A Delsarte–Yudin test of the axes through a cyclic code of length 16 and dimension 5 over GF(3) as a ground state of 1/(r² + 1) on ℝP³¹

N = 243 undirected axes in ℝ³² act as classical particles. Two at an angle θ have the distance r = sin θ. The energy E sums 1/(r² + 1) over all 29403 pairs, and E₀ is its minimum. The candidate is the axes through the sequences of length 16 over GF(3) that obey the linear recurrence with characteristic polynomial z⁵ + 2z⁴ + 2z³ + z² + 2z + 1, with each symbol replaced by a vertex of an equilateral triangle centred at 0 and the whole vector normalized.

Bounds are rounded outwards (lower ones down, upper ones up). Unlike other decimals, differences from a bound (also as percentages) use its printed value.

Words that differ in w places have the inner product 1 − (3/32)w. The code is linear, and listing it gives each word's partners as 16 at w = 6, 128 at w = 10, 64 at w = 12, 32 at w = 13, 2 at w = 16. For axes these inner products are squared.

With t = cos²θ, a pair has f(t) = 1/(2 − t). The zonal polynomials of ℝP³¹ are P₁ = (32t − 1)/31, P₂ = (408t² − 68t + 1)/341, P₃ = (3648t³ − 1368t² + 108t − 1)/2387, … Decimals are calculated from unrounded values, and then rounded.
t | partners n | f | P₁ | P₂ | P₃
1/256 | 128 | 256/511 | −7/248 | 6067/2793472 | −0.00025085
1/64 | 64 | 64/127 | −1/62 | 19/174592 | 215/1396736
49/1024 | 32 | 1024/1999 | 17/992 | −0.0038700 | 0.00060129
49/256 | 16 | 256/463 | 41/248 | 24019/2793472 | −0.0020383
1/4 | 2 | 4/7 | 7/31 | 19/682 | −5/4774
So E/N = ½ Σ n f = 61.37946. The candidate's structure factors S_k = 1 + Σ n P_k are S₁ = 0, S₂ = 1.3544, S₃ = 0.96228, so it's a 1-design. Any configuration's S_k are sums of squares, and for h = Σ c_k P_k,
2E/N = 243c₀ − h(1) + Σ n (f − h) + Σ_(k≥1) c_k S_k.
A bound needs h ≤ f and c₁, c₂, … ≥ 0.

With S₁ = 0 the 242 partners have the mean t = 211/7744, so Jensen's inequality suggests a tangent nearby. At t = 1/30, f = 30/59 and f′ = 900/3481, so the tangent is h = 14145/27848 + (6975/27848) P₁. The slack f − h = (900/3481)(t − 1/30)²/(2 − t) is nonnegative on [0, 1). Hence E₀/N ≥ (243c₀ − h(1))/2 = (243 × 14145/27848 − 2640/3481)/2, and
61.3350 ≤ E₀/N ≤ 61.3795.

These bounds differ by 0.0445, which is 40% of the 0.111 saved over random positions. Of the slack, 16.2% comes from t = 1/256, 2.9% from t = 1/64, 1.0% from t = 49/1024, 64.3% from t = 49/256 and 15.6% from t = 1/4.